Sturmian bounds for H₇⁶⁺ as a piece of the square lattice

Nuclei 1–7, each of charge 1, are fixed in the xy plane at (0,1), (1,0), (1,1), (1,2), (2,1), (3,1) and (4,1), in units of 0.5. An electron in ℝ³, at distances r₁, …, r₇ from them, has H = −½Δ − 1/r₁ − … − 1/r₇ in atomic units. We enclose its ground energy E.

Bounds are rounded outwards (lower ones down, upper ones up), and the ratios Mv/v up for E's lower bound and down for its upper one. Gaps and percentages of −E come from the printed bounds.

The point group C₂v makes the sites within {2,4} equivalent. The table gives the distances Rᵢⱼ, the potential of the other charges Zⱼ, and ⟨H⟩ (rounded up) in each nucleus's own 1s orbital. Distances, overlaps and matrices are shown rounded, but used unrounded.
site | to 1 | to 2 | to 3 | to 4 | to 5 | to 6 | to 7 | Σ Zⱼ/Rᵢⱼ | 1s energy
1 | 0 | 0.707 | 0.5 | 0.707 | 1 | 1.5 | 2 | 7.00 | −4.83
2 | 0.707 | 0 | 0.5 | 1 | 0.707 | 1.12 | 1.58 | 7.36 | −5.03
3 | 0.5 | 0.5 | 0 | 0.5 | 0.5 | 1 | 1.5 | 9.67 | −5.39
5 | 1 | 0.707 | 0.5 | 0.707 | 0 | 0.5 | 1 | 8.83 | −5.40
6 | 1.5 | 1.12 | 1 | 1.12 | 0.5 | 0 | 0.5 | 7.46 | −4.98
7 | 2 | 1.58 | 1.5 | 1.58 | 1 | 0.5 | 0 | 5.43 | −4.30
Site 5 gives E ≤ −5.40, and merging all 7 units of charge gives E ≥ −24.5.

In the inner product of −½Δ + k²/2, k/rᵢ = Σₙ Pᵢₙ/n, where Pᵢₙ projects on the n² Sturmians of shell n about site i (hydrogen orbitals, all with exponent k). So H ≥ −k²/2 exactly when K = Σ ZᵢPᵢₙ/n is at most k (Birman–Schwinger). Past shell N, replacing 1/n by 1/(N+1) raises K and gives a lower bound on E, while replacing it by 0 gives an upper bound. As Σₙ Pᵢₙ = 1, either leaves a finite matrix.

For N = 1, K ≤ 3.5 + ½Σ ZᵢPᵢ₁, and that sum's nonzero eigenvalues are those of Mᵢⱼ = S(Rᵢⱼ)Zⱼ, with the overlap S(R) = (1+kR)e^(−kR). For a positive v, the top one lies between the least and greatest (Mv)ᵢ/vᵢ (Collatz–Wielandt). At k = 4.6, S(0.5) = 0.331, S(0.707) = 0.164, S(1) = 0.056, S(1.12) = 0.036, S(1.5) = 0.0080, S(1.58) = 0.0057 and S(2) = 0.0010. Here are M, with its columns summed over equivalent sites, and a v:
M | 1 | 2,4 | 3 | 5 | 6 | 7 | v | Mv/v
1 | 1 | 0.329 | 0.331 | 0.056 | 0.008 | 0.001 | 2 | 1.919
2 | 0.164 | 1.056 | 0.331 | 0.164 | 0.036 | 0.006 | 2 | 2.003
3 | 0.331 | 0.662 | 1 | 0.331 | 0.056 | 0.008 | 3 | 2.033
5 | 0.056 | 0.329 | 0.331 | 1 | 0.331 | 0.056 | 3 | 1.827
6 | 0.008 | 0.072 | 0.056 | 0.331 | 1 | 0.331 | 2 | 1.826
7 | 0.001 | 0.011 | 0.008 | 0.056 | 0.331 | 1 | 1 | 1.880
So K ≤ 3.5 + 2.033/2 ≤ 4.6, and E ≥ −10.58.
For the upper bound, K ≥ Σ ZᵢPᵢ₁. At k = 2.9, S(0.5) = 0.575, S(0.707) = 0.392, S(1) = 0.215, S(1.12) = 0.166, S(1.5) = 0.069, S(1.58) = 0.057 and S(2) = 0.021. Here are M, with its columns summed over equivalent sites, and a v:
M | 1 | 2,4 | 3 | 5 | 6 | 7 | v | Mv/v
1 | 1 | 0.785 | 0.575 | 0.215 | 0.069 | 0.021 | 8 | 2.914
2 | 0.392 | 1.215 | 0.575 | 0.392 | 0.166 | 0.057 | 8 | 3.061
3 | 0.575 | 1.149 | 1 | 0.575 | 0.215 | 0.069 | 11 | 2.938
5 | 0.215 | 0.785 | 0.575 | 1 | 0.575 | 0.215 | 10 | 2.919
6 | 0.069 | 0.332 | 0.215 | 0.575 | 1 | 0.575 | 7 | 2.944
7 | 0.021 | 0.114 | 0.069 | 0.215 | 0.575 | 1 | 4 | 3.001
So K reaches 2.914 ≥ 2.9, and E ≤ −4.205.

More shells, with k tuned, give these bounds in interval arithmetic. Only functions invariant under C₂v are needed, as the ground state is positive.
N | functions | tail 7/(N+1) | lower | upper | gap/(−E) | time
1 | 6 | 7/2 | −10.1 | −4.3 | 72% | 20 ms
2 | 19 | 7/3 | −8.43 | −6.51 | 24% | 20 ms
3 | 45 | 7/4 | −8.14 | −7.52 | 7.7% | 20 ms
4 | 85 | 7/5 | −8.07 | −7.84 | 2.9% | 20 ms
6 | 226 | 1 | −8.034 | −7.991 | 0.54% | 50 ms
8 | 470 | 7/9 | −8.029 | −8.014 | 0.19% | 0.1 s
12 | 1379 | 7/13 | −8.0254 | −8.0214 | 0.050% | 2.0 s
13 | 1715 | 1/2 | −8.0251 | −8.0219 | 0.040% | 4.2 s
From N = 8 to 13 the gap falls like N^−3.2. The upper bound passes site 5's −5.40 by N = 2. An uncertified Ritz calculation in 337 Gaussians gives −8.0235.

A cut only misprices the weight beyond it. Here, uncertified, are the N = 13 trial state's weights ⟨Pᵢₙ⟩ in percent, the Gaussians' ⟨1/rᵢ⟩ = −∂E/∂Zᵢ, and the same derivative of the N = 2 lower bound.
site | n=1 | 2 | 3 | 4 | 5 | 6 | n>6 | ⟨1/rᵢ⟩ | at N=2
1 | 20.8 | 42.5 | 27.1 | 6.3 | 1.7 | 0.6 | 1.0 | 1.44 | 1.67
2 | 28.1 | 47.2 | 20.5 | 2.4 | 0.9 | 0.3 | 0.6 | 1.61 | 1.77
3 | 62.1 | 31.9 | 4.4 | 0.7 | 0.4 | 0.2 | 0.3 | 2.17 | 2.42
5 | 49.2 | 38.6 | 10.4 | 0.8 | 0.5 | 0.2 | 0.3 | 1.96 | 2.03
6 | 15.3 | 32.1 | 33.5 | 12.9 | 3.3 | 1.4 | 1.5 | 1.27 | 1.37
7 | 2.3 | 11.4 | 26.7 | 30.5 | 16.5 | 5.8 | 6.8 | 0.804 | 1.07
So ⟨−½Δ⟩ ≈ −8.024 + 1.44 + 2×1.61 + 2.17 + 1.96 + 1.27 + 0.804 ≈ 2.8. Cutting only some sites from 8 shells to 2 drops the lower bound from −8.029 to −8.240 for {7} (2.6% of −E), −8.091 for {6} (0.77%), −8.061 for {1} (0.40%), −8.060 for {2,4} (0.39%), −8.036 for {5} (0.087%) and −8.035 for {3} (0.075%).

Taking one nucleus away, with the others fixed, releases its repulsion less the rise in E:
removed | N | new E | repulsion lost | net energy released
1 | 11 | [−6.7373, −6.7333] | [6.9950, 6.9951] | [5.7032, 5.7105]
2 | 9 | [−6.5657, −6.5573] | [7.3553, 7.3554] | [5.887, 5.900]
3 | 11 | [−6.1209, −6.1169] | [9.6666, 9.6667] | [7.7584, 7.7657]
5 | 11 | [−6.2630, −6.2578] | [8.8284, 8.8285] | [7.0611, 7.0696]
6 | 11 | [−6.8796, −6.8747] | [7.4555, 7.4556] | [6.3051, 6.3133]
7 | 11 | [−7.2599, −7.2566] | [5.4315, 5.4316] | [4.6630, 4.6696]
Losing nucleus 3 provably releases most among these.